Is ICl₂⁻ linear or bent?

Let ρ be the departure of the Cl–I–Cl angle of ICl₂⁻ from 180°, in radians, and model the bend as motion in a whole plane with radius ρ. In cm⁻¹,

H = −0.219∇² + V, V = 13281ρ² − 2399ρ⁴ + 964ρ⁶.

V was fitted to MP2/def2-TZVPPD energies along a relaxed scan, cut at ρ = 0.6 to suit the fit (rms error under 0.5 cm⁻¹), and K = 0.219 comes from the mass-weighted length of that path's inner part; the rounded numbers define H. Its levels E(n, ℓ) have n radial nodes and angular momentum ℓ. Bound γ = 1 − 4[E(0,1) − E(0,0)]/[E(1,0) − E(0,0)], which is −1 for a harmonic linear molecule and +1 for a rigidly bent one. All claims are about this model, not about experiment.

Bounds, including derived ones, are rounded outwards (lower ones down, upper ones up). Slacks come from the printed numbers.

V is lowest at 180°, with harmonic quantum 2√(0.219·13281) = 107.9. Put t = ρ². The uncertainty relation in sector ℓ is ⟨−∇²⟩⟨t⟩ ≥ (ℓ + 1)², so a line under V(t) gives a bound. V exceeds its tangent at t = b by (−2399 + 1928b + 964t)(t − b)², which is nonnegative only for b ≥ 1.24. For ℓ = 0, b = 1.2443 gives −0.02 + 2√(0.219·11788.482), so E(0,0) ≥ 101.6. For ℓ = 1, b = 1.2443 gives −0.02 + 4√(0.219·11788.482), so E(0,1) ≥ 203. For ℓ = 2, b = 1.2443 gives −0.02 + 6√(0.219·11788.482), so E(0,2) ≥ 304.

From above, the radial function ρ^p exp(−kt) has ⟨tʲ⟩ = (p + 1)…(p + j)/(2k)ʲ and kinetic energy 2Kk(1 + ℓ²/p), or 2Kk at ℓ = 0. For ℓ = 0, p = 0 and k = 123 give kinetic energy 53.87400 and ⟨V⟩ = 53.98780 − 0.07928 + 0.00039, so E(0,0) ≤ 107.7830. For ℓ = 1, p = 1 and k = 123 give kinetic energy 107.74800 and ⟨V⟩ = 107.97561 − 0.23785 + 0.00155, so E(0,1) ≤ 215.4874. For ℓ = 2, p = 2 and k = 123 give kinetic energy 161.62200 and ⟨V⟩ = 161.96341 − 0.47571 + 0.00389, so E(0,2) ≤ 323.1136.

Barta's bound, the least local energy Hψ/ψ of a nodeless radial function, can follow the shape of V. The function exp(−112.75t)(1 + 1.94t)^(−5.3) has local energy

(107.776 + 404.323t + 2354.23t² − 271.969t³ − 5288.56t⁴ + 3628.11t⁵)/(1 + 1.94t)²,

which dips to 107.7518 at t = 0.0035 and 108.0332 at t = 1. The table gives its minimum, checked by Sturm's theorem, and each bound's slack, which is its distance to the opposite bound in the last row of the final table, relative to the zero-point energy 107.8.

ℓ | Barta's function | bound | slack | slack of the tangent | slack from above
0 | exp(−112.75t)(1 + 1.94t)^(−5.3) | 107.751 | 0.030% | 5.7% | 0.00011%
1 | ρ exp(−97.1353t)(1 + 0.431t)^(−60) | 215.4866 | 0.00049% | 12% | 0.00026%
2 | ρ² exp(−112.94t)(1 + 2.09t)^(−4.8) | 322.99 | 0.11% | 18% | 0.00060%

E(1,0) has a node, so Barta's bound does not reach it. Write V = −181.506 + 11931.08ρ² + (107.4 + 964ρ²)(ρ² − 1.3)², and replace the square of R = ρ² − 1.3 by RPR ≤ R², where P projects on N states of the oscillator in front (and likewise for ρR, with ρ times those states), as Bazley and Fox do. That lowers every level and leaves a finite matrix. With Ritz values from above, in N + 2 states:

N | E(0,0) | E(0,1) | E(0,2) | E(1,0) | γ | time
1 | [106.4, 107.8] | [212.2, 215.5] | [317.5, 323.2] | [133, 324] | [−17, 0] | 20 ms
2 | [107.78250, 107.78289] | [215.4859, 215.4872] | [323.1106, 323.1130] | [317.7, 323.1] | [−1.053, −1.000] | 10 ms
3 | [107.78288, 107.78289] | [215.48712, 215.48713] | [323.11294, 323.11296] | [323.0313, 323.0347] | [−1.00149, −1.00145] | 20 ms
4 | [107.78288, 107.78289] | [215.48712, 215.48713] | [323.11295, 323.11296] | [323.03460, 323.03462] | [−1.00146, −1.00145] | 20 ms

So in this model ICl₂⁻ is close to the linear limit. E(1,0) − E(0,2), which is zero for an oscillator, lies in [−0.078360, −0.078330].

Gaps and ratios use the printed bounds unless stated. Intermediate decimals and uncertified values are each rounded from full precision. The verdict uses the row N = 4.